A rank-one comparison for the transverse-field Ising model on a tree of six sites

Each site has a spin ½ with Pauli matrices X, Y, Z, and a string is a product of these. Enclose the lowest eigenvalue E₀ of
  (a) H = Z₁Z₂ + 2Z₂Z₃ + 2Z₃Z₄ + Z₄Z₅ + Z₄Z₆ − 2X₁ − 3X₂ − 3X₃ − 2X₄ − 2X₅ − 2X₆
  (b) H = −Z₁Z₂ − Z₂Z₃ − Z₃Z₄ − Z₄Z₅ − Z₄Z₆ − 4X₁ − 4X₂ − 4X₃ − 4X₄ − 4X₅ − 4X₆
  (c) H = 2Z₁Z₂ + Z₂Z₃ + 2Z₃Z₄ + Z₄Z₅ + 2Z₄Z₆ − 5X₁ − 6X₂ − 6X₃ − 6X₄ − 6X₅ − 5X₆

Bounds, including intermediate ones, are rounded outwards (lower ones down, upper ones up). Percentages come from the rounded numbers as printed.

(a) Write H = T + V, with T the field. Flipping all spins changes neither. In the Z basis and in binary order from all up, with the first spin kept up, V = 7, 5, 5, 3, −1, 1, 1, 3, −1, −3, −3, −5, −1, 1, 1, 3, 1, −1, −1, −3, −7, −5, −5, −3, 1, −1, −1, −3, 1, 3, 3, 5. Adding the two minima gives E₀ ≥ −14 − 7 = −21.

By Perron–Frobenius the ground state is even under that flip, and an even excitation of T's ground state φ reverses at least two X's. In the even sector, T's lowest level is −14 and its next is Δ = 2(2 + 2) = 8 higher, so there T ≥ −6 − 8|φ⟩⟨φ|. With D = V + 9.49, this gives H + 15.49 ≥ D − Δ|φ⟩⟨φ|. As D is positive, the right side is nonnegative just when ⟨φ|D⁻¹|φ⟩ ≤ 1/Δ, and φ weights all configurations equally. Counting equal values of V together, 32⟨φ|D⁻¹|φ⟩ is
  1/2.49 + 3/4.49 + 5/6.49 + 7/8.49 + 7/10.49 + 5/12.49 + 3/14.49 + 1/16.49 ≤ 4.0000 ≤ 32/8,
which proves E₀ ≥ −15.49.

For an upper bound, start from the state with X₁ = X₂ = X₃ = X₄ = X₅ = X₆ = 1. With c = cos θ and s = sin θ, U = exp(iθG/2) has U†PU = cP + i·sPG if P anticommutes with G. Apply U in turn for
  G = Z₃Y₄, c₁ = 12/13, s₁ = −5/13
  G = Y₂Z₃, c₂ = 12/13, s₂ = −5/13
  G = Z₄Y₆, c₃ = 24/25, s₃ = −7/25
  G = Z₄Y₅, c₄ = 24/25, s₄ = −7/25
Only products of the fixed strings have nonzero means in the starting state, so ⟨Z₁Z₂⟩ = 0, ⟨Z₂Z₃⟩ = s₂ = −5/13, ⟨Z₃Z₄⟩ = s₁ = −5/13, ⟨Z₄Z₅⟩ = s₄ = −7/25, ⟨Z₄Z₆⟩ = s₃ = −7/25, ⟨X₁⟩ = 1, ⟨X₂⟩ = c₂ = 12/13, ⟨X₃⟩ = c₁c₂ = 144/169, ⟨X₄⟩ = c₁c₃c₄ = 6912/8125, ⟨X₅⟩ = c₄ = 24/25, ⟨X₆⟩ = c₃ = 24/25. This gives ⟨H⟩ = 2·(−5/13) + 2·(−5/13) − 7/25 − 7/25 − 2 − 3·(12/13) − 3·(144/169) − 2·(6912/8125) − 2·(24/25) − 2·(24/25) ≤ −14.9653.

Hence −15.49 ≤ E₀ ≤ −14.9653, a gap of 54% of the trial energy's depth below the lowest level of the field alone (at −14). Numerically (uncertified) E₀ ≈ −15.1107, so the lower bound has 72% of the slack.

(b) Now V = −5, −3, −3, −1, 1, −1, −1, −3, −1, 1, 1, 3, 1, −1, −1, −3, −1, 1, 1, 3, 5, 3, 3, 1, −1, 1, 1, 3, 1, −1, −1, −3. Adding the two minima gives E₀ ≥ −24 − 5 = −29.

In the even sector, T's lowest level is −24 and its next is Δ = 2(4 + 4) = 16 higher, so there T ≥ −8 − 16|φ⟩⟨φ|. With D = V + 16.32, this gives H + 24.32 ≥ D − Δ|φ⟩⟨φ|. Then 32⟨φ|D⁻¹|φ⟩ is
  1/11.32 + 5/13.32 + 10/15.32 + 10/17.32 + 5/19.32 + 1/21.32 ≤ 1.9996 ≤ 32/16,
which proves E₀ ≥ −24.32.

For an upper bound, take these blocks side by side (unnormalized, with Z = 1 on ↑):
  7|↑↑↑⟩ + 6|↑↑↓⟩ + 5|↑↓↑⟩ + 6|↑↓↓⟩ + 6|↓↑↑⟩ + 5|↓↑↓⟩ + 6|↓↓↑⟩ + 7|↓↓↓⟩ on sites 1, 2 and 3, with ⟨X₁⟩ = ⟨X₃⟩ = 72/73, ⟨X₂⟩ = 71/73, ⟨Z₃⟩ = 0, ⟨Z₁Z₂⟩ = ⟨Z₂Z₃⟩ = 12/73
  7|↑↑↑⟩ + 6|↑↑↓⟩ + 6|↑↓↑⟩ + 5|↑↓↓⟩ + 5|↓↑↑⟩ + 6|↓↑↓⟩ + 6|↓↓↑⟩ + 7|↓↓↓⟩ on sites 4, 5 and 6, with ⟨X₄⟩ = 71/73, ⟨Z₄⟩ = 0, ⟨X₅⟩ = ⟨X₆⟩ = 72/73, ⟨Z₄Z₅⟩ = ⟨Z₄Z₆⟩ = 12/73
A term's mean is the product of its parts' means in the blocks. This gives ⟨H⟩ = −12/73 − 12/73 − 12/73 − 12/73 − 4·(72/73) − 4·(71/73) − 4·(72/73) − 4·(71/73) − 4·(72/73) − 4·(72/73) = −1768/73 ≤ −24.2191.

Hence −24.32 ≤ E₀ ≤ −24.2191, a gap of 46% of the trial energy's depth below the lowest level of the field alone (at −24). Numerically E₀ ≈ −24.3137, so the upper bound has 94% of the slack.

(c) Now V = 8, 4, 6, 2, −2, 2, 0, 4, 2, −2, 0, −4, 0, 4, 2, 6, 2, −2, 0, −4, −8, −4, −6, −2, 0, −4, −2, −6, −2, 2, 0, 4. Adding the two minima gives E₀ ≥ −34 − 8 = −42.

In the even sector, T's lowest level is −34 and its next is Δ = 2(5 + 5) = 20 higher, so there T ≥ −14 − 20|φ⟩⟨φ|. With D = V + 20.72, this gives H + 34.72 ≥ D − Δ|φ⟩⟨φ|. Then 32⟨φ|D⁻¹|φ⟩ is
  1/12.72 + 2/14.72 + 4/16.72 + 6/18.72 + 6/20.72 + 6/22.72 + 4/24.72 + 2/26.72 + 1/28.72 ≤ 1.5994 ≤ 32/20,
which proves E₀ ≥ −34.72.

For an upper bound, take these blocks side by side:
  4|↑↑⟩ + 5|↑↓⟩ + 5|↓↑⟩ + 4|↓↓⟩ on sites 1 and 2, with ⟨X₁⟩ = ⟨X₂⟩ = 40/41, ⟨Z₂⟩ = 0, ⟨Z₁Z₂⟩ = −9/41
  4|↑↑↑⟩ + 5|↑↑↓⟩ + 6|↑↓↑⟩ + 5|↑↓↓⟩ + 5|↓↑↑⟩ + 6|↓↑↓⟩ + 5|↓↓↑⟩ + 4|↓↓↓⟩ on sites 3, 4 and 6, with ⟨X₃⟩ = ⟨X₆⟩ = 50/51, ⟨Z₃⟩ = ⟨Z₄⟩ = 0, ⟨X₄⟩ = 49/51, ⟨Z₃Z₄⟩ = ⟨Z₄Z₆⟩ = −10/51
  |↑⟩ + |↓⟩ on site 5, with ⟨X₅⟩ = 1, ⟨Z₅⟩ = 0
This gives ⟨H⟩ = 2·(−9/41) + 2·(−10/51) + 2·(−10/51) − 5·(40/41) − 6·(40/41) − 6·(50/51) − 6·(49/51) − 6 − 5·(50/51) = −4244/123 ≤ −34.5040.

Hence −34.72 ≤ E₀ ≤ −34.5040, a gap of 43% of the trial energy's depth below the lowest level of the field alone (at −34). Numerically E₀ ≈ −34.6148, so the upper bound has 51% of the slack.